Ising model on the square-kagome lattice, with J₁, J₂, J₃ and Y

The infinite square-kagome lattice has sites (−1,−1), (1,−1), (−1,1), (1,1) of type A and (3,0), (0,3) of type B, repeated with periods (6,0) and (0,6), with metric R² = x² + y². Each site has a spin σ = ±1, and H = Σ J σᵢσⱼ + Σ Y σᵢσⱼσₖσₗ, counting each pair once, with couplings labelled by symmetry class. Y acts on every image of the 4-site cluster (1,−1), (3,0), (−1,1), (1,1) (4/3 per site).

class | R² | example | pairs per site
1 | 4 | (−1,1) to (1,1), A–A | 2/3
2 | 5 | (1,1) to (3,0), A–B | 4/3
3 | 8 | (−1,−1) to (1,1), A–A | 1/3

Bound the ground-state energy per site, E₀, for (J₁, J₂, J₃, Y) = (5, −4, 1, −1), (5, 3, 1, 2), (2, 2, 2, −1) and (3, −1, 1, −1).

With spatial averages C = ⟨σᵢσⱼ⟩ and U = ⟨σᵢσⱼσₖσₗ⟩, the energy per site is E = (2/3)J₁C₁ + (4/3)J₂C₂ + (1/3)J₃C₃ + (4/3)YU. An inequality that holds in every state of a small cluster can be averaged over all the cluster's symmetry images. That makes it a linear constraint on these moments in any configuration, periodic or not. Below, a, b, c, … are the values on a cluster's sites, in order, and brackets give the classes of their pairs. Each step adds a constraint that the last optimum violates, and minimizes E again. The steps were picked from a wider search, with the final certificate known.

For (5, −4, 1, −1), E = (10/3)C₁ − (16/3)C₂ + (1/3)C₃ − (4/3)U. Term by term, E ≥ −31/3 at the moments (C₁, C₂, C₃, U) = (−1, 1, −1, 1).
On the triangle a (1,−1), b (3,0), c (1,1) [ac in class 1; ab, bc in 2], ⟨(a−b+c)²⟩ = 3 + 2C₁ − 4C₂ ≥ 1, as the sum is odd, so L₁ = 1 + C₁ − 2C₂ ≥ 0. It was −2 at the last optimum; now linear programming gives E ≥ −5 at (−1, 0, −1, 1).
On the right triangle a (1,−1), b (−1,1), c (1,1) [ac, bc in 1; ab in 3], (a+b+c)² ≥ 1 gives L₂ = 1 + 2C₁ + C₃ ≥ 0. It was −2; now E ≥ −13/3 at (−1, 0, 1, 1).
On a (1,−1), b (3,0), c (−1,1), d (1,1), add these lines, whose means follow the arrows:
  cd → C₁
  −ab → −C₂
  −abcd → −U
Over 2⁴ states the least sum is −1, so L₃ = 1 + C₁ − C₂ − U ≥ 0. It was −1; now E ≥ −11/3 at (0, 1/2, −1, 1/2).
On the sites of L₃, add:
  −bd → −C₂
  ac → C₃
  −abcd → −U
Over 2⁴ states the least sum is −1, so L₄ = 1 − C₂ + C₃ − U ≥ 0. It was −1; now E ≥ −31/9 at (−1/3, 1/3, −1/3, 1/3).
On a (−1,−1), b (1,−1), c (3,0), d (−1,1), e (1,1), add:
  ab + ad + be + de → 4C₁
  −(bc + ce) → −2C₂
  ae + bd → 2C₃
  −(abce + bcde) → −2U
Over 2⁵ states the least sum is −2, so L₅ = 1 + 2C₁ − C₂ + C₃ − U ≥ 0. It was −2/3; now E ≥ −10/3 at (0, 1/2, 0, 1/2).
The certificate is E + 10/3 = 2L₁ + L₃ + (1/6)L₄ + (1/6)L₅, in which no term is negative. From above, a search of periodic cells suggests σ = −1 only where x + y ≡ 0, 2, 3, 4 mod 12 (12-site cell). Per cell 4 of 8, 4 of 16 and 2 of 4 pairs are antiparallel, which matches the optimum, so E₀ = −10/3.
Relative to the ordering energy (a uniformly random configuration’s energy minus this one’s), 10/3, the gap went 210%, 50%, 30%, 10%, 3.3%, 0, and dropping one constraint reopens it to 110% (L₁), 17% (L₃), 10% (L₄) or 3.3% (L₅). For general couplings the multipliers are (2Y − 2J₂)/3 on L₁, (−J₃ − 4Y)/3 on L₃, (J₃ − 2J₁ − 2J₂ − 2Y)/6 on L₄ and (2J₁ + 2J₂ + J₃ + 2Y)/6 on L₅. Varying J₃ alone, the proof holds for 0 ≤ J₃ ≤ 4. Below 0 the structure is beaten by σ = −1 only where x + y ≡ 1, 2 mod 3 (6-site cell), with moments (−1, 0, 1, 0). Above 4 it is beaten by σ = −1 only at (0,−3), (−1,−1), (1,−1), (3,0), (5,1), (−1,5), with periods (6,6), (6,−6) (12-site cell), with moments (0, 1/2, −1, −1/2).

For (5, 3, 1, 2), E = (10/3)C₁ + 4C₂ + (1/3)C₃ + (8/3)U. With L₁ to L₅, E ≥ −29/3 at (−1, −1, 1, −1).
On the sites of L₁, (a+b+c)² ≥ 1 gives L₆ = 1 + C₁ + 2C₂ ≥ 0. It was −2; now E ≥ −17/3 at (−1, 0, 1, −1).
On the sites of L₃, add:
  cd → C₁
  ab → C₂
  abcd → U
Over 2⁴ states the least sum is −1, so L₇ = 1 + C₁ + C₂ + U ≥ 0. It was −1; now E ≥ −11/3 at (0, −1/2, −1, −1/2).
On the sites of L₃, add:
  bd → C₂
  ac → C₃
  abcd → U
Over 2⁴ states the least sum is −1, so L₈ = 1 + C₂ + C₃ + U ≥ 0. It was −1; now E ≥ −31/9 at (−1/3, −1/3, −1/3, −1/3).
On the sites of L₅, add:
  ab + ad + be + de → 4C₁
  bc + ce → 2C₂
  ae + bd → 2C₃
  abce + bcde → 2U
Over 2⁵ states the least sum is −2, so L₉ = 1 + 2C₁ + C₂ + C₃ + U ≥ 0. It was −2/3; now E ≥ −10/3 at (0, −1/2, 0, −1/2).
The certificate is E + 10/3 = (2/3)L₆ + (7/3)L₇ + (1/6)L₈ + (1/6)L₉. Take σ = −1 only where x + y ≡ 0, 3, 8, 10 mod 12 (12-site cell). Per cell 4 of 8, 12 of 16 and 2 of 4 pairs are antiparallel, which matches the optimum, so E₀ = −10/3.
Relative to the ordering energy, 10/3, the gap went 190%, 70%, 10%, 3.3%, 0, and dropping one constraint reopens it to 30% (L₆), 43% (L₇), 10% (L₈) or 3.3% (L₉). The simpler choice of σ = −1 only where x + y ≡ 1, 2 mod 3 (6-site cell) has moments (−1, 0, 1, 0), so the certificate's nonzero term is L₈ = 2, and it lies (1/6)·2 = 1/3 above the lower bound.

For (2, 2, 2, −1), E = (4/3)C₁ + (8/3)C₂ + (2/3)C₃ − (4/3)U. With L₁ to L₉, E ≥ −10/3 at (1, −1, −1, 1).
On the sites of L₃, add:
  −cd → −C₁
  ab → C₂
  −abcd → −U
Over 2⁴ states the least sum is −1, so L₁₀ = 1 − C₁ + C₂ − U ≥ 0. It was −2; now E ≥ −8/3 at (0, −1/2, −1, 1/2).
The certificate is E + 8/3 = (1/3)L₄ + (1/3)L₅ + (4/3)L₆ + (2/3)L₁₀. Take σ = −1 only at (0,−3), (−1,1), (1,1), (−1,5), (1,5), with periods (6,6), (6,−6) (12-site cell). Per cell 4 of 8, 12 of 16 and 4 of 4 pairs are antiparallel, which matches the optimum, so E₀ = −8/3.
Relative to the ordering energy, 8/3, the gap went 25%, 0, and dropping one constraint reopens it to 8.3% (L₅), 75% (L₆) or 25% (L₁₀). Dropping just L₄ costs nothing. In this structure (3,0) and (3,6) and their periodic copies can each change at no cost, and no two share a term, so the residual entropy is at least (1/6) ln 2 per site.

For (3, −1, 1, −1), E = 2C₁ − (4/3)C₂ + (1/3)C₃ − (4/3)U. With L₁ to L₁₀, E ≥ −5/3 at (−1, 0, 1, 0).
The certificate is E + 5/3 = (2/3)L₃ + (2/3)L₅ + (1/3)(1 − C₃). Take σ = −1 only where x + y ≡ 1, 2 mod 3 (6-site cell). Per cell 4 of 4, 4 of 8 and 0 of 2 pairs are antiparallel, which matches the optimum, so E₀ = −5/3.
Relative to the ordering energy, 5/3, dropping one constraint reopens the gap to 27% (L₃). Dropping just L₅ costs nothing. For general couplings the multipliers are (2Y − 2J₂)/3 on L₁, (−2J₁ − 2J₂ − 6Y)/3 on L₃, (2J₁ + 2J₂ + 2Y)/3 on L₅ and (2J₁ + 2J₂ − J₃ + 2Y)/3 on (1 − C₃). Varying J₃ alone, the proof holds for J₃ ≤ 2. Above 2 the structure is beaten by σ = −1 only where x + y ≡ 0, 2, 3, 4 mod 12 (12-site cell), with moments (0, 1/2, 0, 1/2).

The searches whose results were kept took 0.3 s.